The zero-point energy of springs on a tree of six sites

Each site has a position x and a momentum p = −i∂/∂x. Enclose the lowest eigenvalue E₀ of
  (a) 2H = Σ pᵢ² + x₁² + x₂² + x₃² + x₄² + x₅² + x₆² + 2(x₁ − x₂)² + 2(x₂ − x₃)² + 2(x₂ − x₄)² + 2(x₄ − x₅)² + 2(x₄ − x₆)²
  (b) 2H = Σ pᵢ² + x₁² + x₂² + x₃² + x₄² + x₅² + x₆² + (x₁ − x₂)² + (x₂ − x₃)² + 2(x₂ − x₄)² + (x₄ − x₅)² + (x₄ − x₆)²

Bounds are rounded outwards (lower ones down, upper ones up), and the rounded matrix W has its diagonal lowered where the proof needs it. Percentages come from the rounded numbers as printed.

(a) The potential is xᵀKx/2, with K = [[3, −2, 0, 0, 0, 0], [−2, 7, −2, −2, 0, 0], [0, −2, 3, 0, 0, 0], [0, −2, 0, 7, −2, −2], [0, 0, 0, −2, 3, 0], [0, 0, 0, −2, 0, 3]]. Dropping the springs gives E₀ ≥ 3, and a product of Gaussians gives E₀ ≤ ½Σ√Kᵢᵢ = 2√3 + √7 ≤ 6.1099. The exact answer is ½ tr √K, so let W be a rounded, symmetric √K. With A = ∇ + Wx and R = K − W², 2H = A†·A + ΣWᵢᵢ + xᵀRx. If R is diagonally dominant then R ⪰ 0, and ½ tr W is a lower bound. The energy of the state exp(−xᵀWx/2) exceeds that by ¼ tr(RW⁻¹), which is at most (tr R)/(4w) if W ⪰ w > 0.

Keeping only the diagonal and the bonds, take W = [[1.5, −0.5, 0, 0, 0, 0], [−0.5, 2.4, −0.5, −0.4, 0, 0], [0, −0.5, 1.5, 0, 0, 0], [0, −0.4, 0, 2.4, −0.5, −0.5], [0, 0, 0, −0.5, 1.5, 0], [0, 0, 0, −0.5, 0, 1.5]].
Then R = [[0.5, −0.05, −0.25, −0.2, 0, 0], [−0.05, 0.58, −0.05, −0.08, −0.2, −0.2], [−0.25, −0.05, 0.5, −0.2, 0, 0], [−0.2, −0.08, −0.2, 0.58, −0.05, −0.05], [0, −0.2, 0, −0.05, 0.5, −0.25], [0, −0.2, 0, −0.05, −0.25, 0.5]], whose diagonal dominates by 0, 0, 0, 0, 0, 0. So E₀ ≥ 5.4. Gershgorin's discs give w = 1, and E₀ ≤ 5.4 + 3.16/(4·1) = 6.19, which does not improve on the earlier upper bound.

Take W = [[1.64, −0.5, −0.08, −0.06, −0.02, −0.02], [−0.5, 2.5, −0.5, −0.42, −0.06, −0.06], [−0.08, −0.5, 1.64, −0.06, −0.02, −0.02], [−0.06, −0.42, −0.06, 2.5, −0.5, −0.5], [−0.02, −0.06, −0.02, −0.5, 1.64, −0.08], [−0.02, −0.06, −0.02, −0.5, −0.08, 1.64]].
Then R = [[0.0496, 0.0024, 0.008, 0.0136, 0.0024, 0.0024], [0.0024, 0.0664, 0.0024, −0.02, 0.0136, 0.0136], [0.008, 0.0024, 0.0496, 0.0136, 0.0024, 0.0024], [0.0136, −0.02, 0.0136, 0.0664, 0.0024, 0.0024], [0.0024, 0.0136, 0.0024, 0.0024, 0.0496, 0.008], [0.0024, 0.0136, 0.0024, 0.0024, 0.008, 0.0496]], whose diagonal dominates by 0.0208, 0.0144, 0.0208, 0.0144, 0.0208, 0.0208. So E₀ ≥ 5.78. Gershgorin's discs give w = 0.96, and E₀ ≤ 5.78 + 0.3312/(4·0.96) = 4693/800 ≤ 5.8663.

Hence 5.78 ≤ E₀ ≤ 5.8663, a gap of 3.0% of the upper bound on what the springs add (5.8663 − 3 = 2.8663). Numerically (uncertified) E₀ ≈ 5.8308, so the lower bound has 59% of the slack.

(b) Now K = [[2, −1, 0, 0, 0, 0], [−1, 5, −1, −2, 0, 0], [0, −1, 2, 0, 0, 0], [0, −2, 0, 5, −1, −1], [0, 0, 0, −1, 2, 0], [0, 0, 0, −1, 0, 2]]. Without springs, E₀ ≥ 3, and a product of Gaussians gives E₀ ≤ ½Σ√Kᵢᵢ = 2√2 + √5 ≤ 5.0645.

Take W = [[1.2, −0.3, 0, 0, 0, 0], [−0.3, 2, −0.3, −0.5, 0, 0], [0, −0.3, 1.2, 0, 0, 0], [0, −0.5, 0, 2, −0.3, −0.3], [0, 0, 0, −0.3, 1.2, 0], [0, 0, 0, −0.3, 0, 1.2]].
Then R = [[0.47, −0.04, −0.09, −0.15, 0, 0], [−0.04, 0.57, −0.04, 0, −0.15, −0.15], [−0.09, −0.04, 0.47, −0.15, 0, 0], [−0.15, 0, −0.15, 0.57, −0.04, −0.04], [0, −0.15, 0, −0.04, 0.47, −0.09], [0, −0.15, 0, −0.04, −0.09, 0.47]], whose diagonal dominates by 0.19, 0.19, 0.19, 0.19, 0.19, 0.19. So E₀ ≥ 4.4. Gershgorin's discs give w = 0.9, and E₀ ≤ 4.4 + 3.02/(4·0.9) = 943/180 ≤ 5.2389, which does not improve on the earlier upper bound.

Take W = [[1.34, −0.3, −0.04, −0.04, 0, 0], [−0.3, 2.12, −0.3, −0.48, −0.04, −0.04], [−0.04, −0.3, 1.34, −0.04, 0, 0], [−0.04, −0.48, −0.04, 2.12, −0.3, −0.3], [0, −0.04, 0, −0.3, 1.34, −0.04], [0, −0.04, 0, −0.3, −0.04, 1.34]].
Then R = [[0.1112, 0.0068, 0.0156, −0.0072, −0.024, −0.024], [0.0068, 0.092, 0.0068, −0.0128, −0.0072, −0.0072], [0.0156, 0.0068, 0.1112, −0.0072, −0.024, −0.024], [−0.0072, −0.0128, −0.0072, 0.092, 0.0068, 0.0068], [−0.024, −0.0072, −0.024, 0.0068, 0.1112, 0.0156], [−0.024, −0.0072, −0.024, 0.0068, 0.0156, 0.1112]], whose diagonal dominates by 0.0336, 0.0512, 0.0336, 0.0512, 0.0336, 0.0336. So E₀ ≥ 4.8. Gershgorin's discs give w = 0.96, and E₀ ≤ 4.8 + 0.6288/(4·0.96) = 3971/800 ≤ 4.9638.

Hence 4.8 ≤ E₀ ≤ 4.9638, a gap of 8.3% of the upper bound on what the springs add (4.9638 − 3 = 1.9638). Numerically E₀ ≈ 4.9097, so the lower bound has 67% of the slack.